A ladder of bounds on the lowest ¹Σ⁺, ³Σ⁺ and ³Π levels of NeH⁹⁺ at R = 1.25 bohr

Two electrons move in the continuum around fixed nuclei: Ne and H are a distance R apart, where R = 1.25. In atomic units Ĥ = h₁ + h₂ + 1/r₁₂, with h = −∇²/2 − 10/r_Ne − 1/r_H. Energies omit the nuclear repulsion, 10/1.25 = 8. The point group is C∞v, of whose rotations about the z axis only multiples of 45° are used to sort the states. In each of the sectors ¹Σ⁺ (totally symmetric), ³Σ⁺ and ³Π (transforming like x), the levels are E₀ ≤ E₁ ≤ …, with each multiplet counted once. Enclose E₀.

Bounds are rounded outwards (lower ones and ρ down, upper ones up). Percentage gaps come from the printed numbers.

The simplest bound unites the centres. With the hydrogen-like g_A = −∇²/2 − 11/r_A, h = (10/11)g_Ne + (1/11)g_H, so dropping the repulsion and filling each g's shells gives at least −121 for singlets (1s²) and −75.625 for triplets (1s 2s). The states of h below −5.3 are counted by the eigenvalues above 1 of its Birman–Schwinger kernel. Expanding that in 1300 Sturmians, with a bound on the rest, shows that eigenvalue number 15 is at most 0.887, so there are only 14: 6×σ + 3×π + δ. Gaussian orbitals |i⟩ approximate those, and 5×σ + 3×π + δ more, marked °, allow for correlation. Bounds on their residuals prove h ≥ Σ eᵢ|i⟩⟨i| − 5.3(1 − P), where P projects on all 27. These are the main ones used below, with their radius about the centre of charge, their mean inverse distance from each kind of centre (which shows where they sit) and their e:

orbital | √⟨r²⟩ | ⟨1/r_Ne⟩ | ⟨1/r_H⟩ | e
1σ | 0.207 | 10.00 | 0.80 | −50.806
2σ | 0.550 | 2.47 | 1.05 | −13.538
1π | 0.556 | 2.50 | 0.77 | −13.272
3σ | 0.666 | 2.51 | 0.64 | −13.138
4σ | 1.2 | 1.14 | 1.82 | −7.170
2π | 1.1 | 1.13 | 0.92 | −6.445
5σ | 1.2 | 1.13 | 0.70 | −6.237
3π | 1.3 | 1.13 | 0.55 | −6.100
4π° | 1.0 | 2.06 | 0.71 | −1.741

¹Σ⁺ has 11·12/2 (σ⊗σ) + 6·7/2 (π⊗π) + 2·3/2 (δ⊗δ) = 90 configurations. ³Σ⁺ has 11·10/2 (σ⊗σ) + 6·5/2 (π⊗π) + 2·1/2 (δ⊗δ) = 71 configurations. ³Π has 11·6 (σ⊗π) + 6·2 (π⊗δ) = 78 configurations. Without repulsion a configuration has its bare energy, the sum of its e. A state with an electron outside P is only known to lie above −50.806 − 5.3 = −56.106, a ceiling on every bound from these orbitals. Bazley's projection restores part of the repulsion: by Cauchy–Schwarz, 1/r₁₂ is at least the operator that is (Q r₁₂ Q)⁻¹ on a set Q of configurations and 0 elsewhere, so that replacement lowers every level.

Alone in Q, a configuration is lifted by 1/⟨r₁₂⟩, which is less than its true ⟨1/r₁₂⟩, while the others stay at their bare energies. The lowest few are:

sector | configuration | bare | ⟨r₁₂⟩ | bare + 1/⟨r₁₂⟩ | ⟨1/r₁₂⟩
¹Σ⁺ | (1σ)² | −50.806 − 50.806 = −101.612 | 0.2187 | −97.04 | 6.25
¹Σ⁺ | 1σ 2σ | −50.806 − 13.538 = −64.344 | 0.5632 | −62.57 | 2.45
¹Σ⁺ | 1σ 3σ | −50.806 − 13.138 = −63.944 | 0.5692 | −62.19 | 2.45
¹Σ⁺ | 1σ 4σ | −50.806 − 7.170 = −57.976 | 1.168 | −57.12 | 1.14
³Σ⁺ | 1σ 2σ | −50.806 − 13.538 = −64.344 | 0.5824 | −62.63 | 2.08
³Σ⁺ | 1σ 3σ | −50.806 − 13.138 = −63.944 | 0.5861 | −62.24 | 2.05
³Σ⁺ | 1σ 4σ | −50.806 − 7.170 = −57.976 | 1.171 | −57.12 | 1.06
³Σ⁺ | 1σ 5σ | −50.806 − 6.237 = −57.043 | 1.170 | −56.19 | 1.05
³Π | 1σ 1π | −50.806 − 13.272 = −64.078 | 0.5369 | −62.22 | 2.26
³Π | 1σ 2π | −50.806 − 6.445 = −57.251 | 1.098 | −56.34 | 1.11
³Π | 1σ 3π | −50.806 − 6.100 = −56.906 | 1.183 | −56.06 | 1.08
³Π | 1σ 4π° | −50.806 − 1.741 = −52.547 | 0.8442 | −51.36 | 1.89

With Q made of all configurations of the lowest orbitals (16 s in all), each sector's first two levels are bounded as follows:

orbitals | size of Q in ¹Σ⁺ | E₀ ≥ | E₁ ≥ | size of Q in ³Σ⁺ | E₀ ≥ | E₁ ≥ | size of Q in ³Π | E₀ ≥ | E₁ ≥
1 | 1 | −97.041 | −64.344 | 0 | −64.344 | −63.944 | 0 | −64.078 | −57.251
2 | 3 | −96.978 | −63.944 | 1 | −63.944 | −62.627 | 0 | −64.078 | −57.251
4 | 4 | −96.969 | −63.944 | 1 | −63.944 | −62.627 | 2 | −62.210 | −57.251
5 | 7 | −96.895 | −62.556 | 3 | −62.652 | −62.184 | 3 | −62.204 | −57.251
8 | 13 | −96.884 | −62.507 | 7 | −62.612 | −62.172 | 8 | −62.178 | −56.906
14 | 28 | −96.853 | −62.468 | 18 | −62.584 | −62.112 | 21 | −62.127 | −56.326
19 | 56 | −96.657 | −62.303 | 42 | −62.476 | −61.989 | 40 | −62.004 | −56.274
27 | 90 | −95.935 | −62.134 | 71 | −62.411 | −61.907 | 78 | −61.910 | −56.215

For a normalized ψ of K symmetrized correlated Gaussians, λ = ⟨Ĥ⟩ is an upper bound and r = (Ĥ − λ)ψ is the residual. If λ < ρ ≤ E₁, then (Ĥ − E₀)(Ĥ − ρ) ≥ 0, which gives Temple's E₀ ≥ λ − ‖r‖²/(ρ − λ). Even with half its kinetic energy, h is certified to stay above −104. So with T the electrons' kinetic energy and any s > 0, Ĥ + c ≥ (T + s)/2 for c = 208 + s/2. Dividing the product by Ĥ + c discounts the residual's short wavelengths, and gives the weighted bound E₀ ≥ λ − μ(ρ + c)/(ρ − λ) for a certified μ ≥ 2⟨r|(T + s)⁻¹|r⟩. Both norms are rounded up far enough to cover the rounding of λ.

¹Σ⁺ has ρ = −62.14, s = 50 and c = 233:

K | λ | ‖r‖² | μ | Temple's bound | weighted bound | seconds
1 | −86.343 | 5800 | 17.3 | −326.0 | −208.472 | 0.07
2 | −93.394 | 5070 | 4.67 | −255.7 | −118.925 | 0.2
4 | −95.012 | 3440 | 1.17 | −199.7 | −101.094 | 0.3
8 | −95.473 | 1130 | 0.0863 | −129.4 | −95.916 | 0.6
16 | −95.5047 | 481 | 0.00616 | −110.0 | −95.5363 | 1.2
32 | −95.50694 | 123 | 0.000244 | −99.20 | −95.50819 | 3.1
64 | −95.5070221 | 63.1 | 1.24×10⁻⁵ | −97.40 | −95.5070856 | 6.5

In the last row ρ − λ = 33.3670221, so the weighted bound subtracts 1.24×10⁻⁵·170.86/33.3670221 ≤ 0.0000635.

³Σ⁺ has ρ = −61.91, s = 50 and c = 233:

K | λ | ‖r‖² | μ | Temple's bound | weighted bound | seconds
2 | −60.878 | 3090 | 3.14 | no bound | no bound | 0.1
4 | −62.142 | 1430 | 0.275 | −6226.0 | −264.943 | 0.2
8 | −62.296 | 951 | 0.114 | −2526.1 | −112.826 | 0.4
16 | −62.373 | 612 | 0.0354 | −1384.2 | −75.455 | 1
32 | −62.389 | 243 | 0.00427 | −569.7 | −63.915 | 2.2
64 | −62.391 | 129 | 0.000423 | −330.6 | −62.542 | 5.6
128 | −62.3920 | 57.9 | 4.95×10⁻⁵ | −182.6 | −62.4096 | 15

In the last row ρ − λ = 0.4820, so the weighted bound subtracts 4.95×10⁻⁵·171.09/0.4820 ≤ 0.0176.

³Π has ρ = −56.22, s = 50 and c = 233 (its Gaussians also reach ³Φ, which Bazley's bound puts above −56.106):

K | λ | ‖r‖² | μ | Temple's bound | weighted bound | seconds
2 | −59.719 | 2820 | 3.48 | −865.7 | −235.540 | 0.2
4 | −61.342 | 2050 | 1.02 | −461.6 | −96.547 | 0.4
8 | −61.815 | 1130 | 0.165 | −263.8 | −67.029 | 0.7
16 | −61.880 | 390 | 0.00927 | −130.8 | −62.170 | 1.7
32 | −61.8843 | 150 | 0.000785 | −88.4 | −61.9088 | 3.7
64 | −61.8845 | 68.1 | 0.000365 | −74.0 | −61.8959 | 6.3
128 | −61.88467 | 66.6 | 0.000124 | −73.7 | −61.88854 | 15

In the last row ρ − λ = 5.66467, so the weighted bound subtracts 0.000124·176.78/5.66467 ≤ 0.00387.

Here are the lower bounds together. In brackets is each one's gap to the best upper bound, relative to the ionization energy (the ion's ground energy, from a separate trial function, less this level's upper bound: −50.800 + 95.507 = 44.707 for ¹Σ⁺, −50.800 + 62.392 = 11.592 for ³Σ⁺, −50.800 + 61.884 = 11.084 for ³Π).

method | ¹Σ⁺ | ³Σ⁺ | ³Π
united centres | −121 (57%) | −75.625 (114%) | −75.625 (124%)
bare | −101.612 (14%) | −64.344 (17%) | −64.078 (20%)
Bazley, one configuration | −97.041 (3.4%) | −63.944 (13%) | −62.216 (3.0%)
Bazley, 27 orbitals | −95.935 (0.96%) | −62.411 (0.16%) | −61.910 (0.23%)
Temple | −97.40 (4.2%) | −182.6 (1037%) | −73.7 (107%)
weighted | −95.5070856 (0.00014%) | −62.4096 (0.15%) | −61.88854 (0.035%)
E₀ ∈ | [−95.5070856, −95.5070221] | [−62.4096, −62.3920] | [−61.88854, −61.88467]

³Σ⁺ − ¹Σ⁺ is in [33.0974221, 33.1150856], and the first row whose bound on ³Σ⁺ proves that order is "united centres". ³Π − ¹Σ⁺ is in [33.6184821, 33.6224156], and the first row whose bound on ³Π proves that order is "united centres". Adding 8 for the centres puts ¹Σ⁺ above −87.508, at least 6.339 above separated ground-state Ne⁸⁺ + H⁺ (at most −(10 − 5/16)² ≤ −93.847, by a screened 1s² trial function). The lowest triplet is ³Σ⁺, as the same methods give ³Π ≥ −61.88854 and at least −56.106 in every other sector. The last trial functions have these means, which are not bounds (Σ runs over the electrons, and equivalent centres are averaged):

state | kinetic energy | r₁₂ | 1/r₁₂ | Σ1/r_Ne | Σ1/r_H
¹Σ⁺ | 93.906 | 0.229 | 5.937 | 19.375 | 1.600
³Σ⁺ | 60.352 | 0.649 | 1.837 | 12.276 | 1.824
³Π | 60.381 | 0.577 | 2.111 | 12.281 | 1.571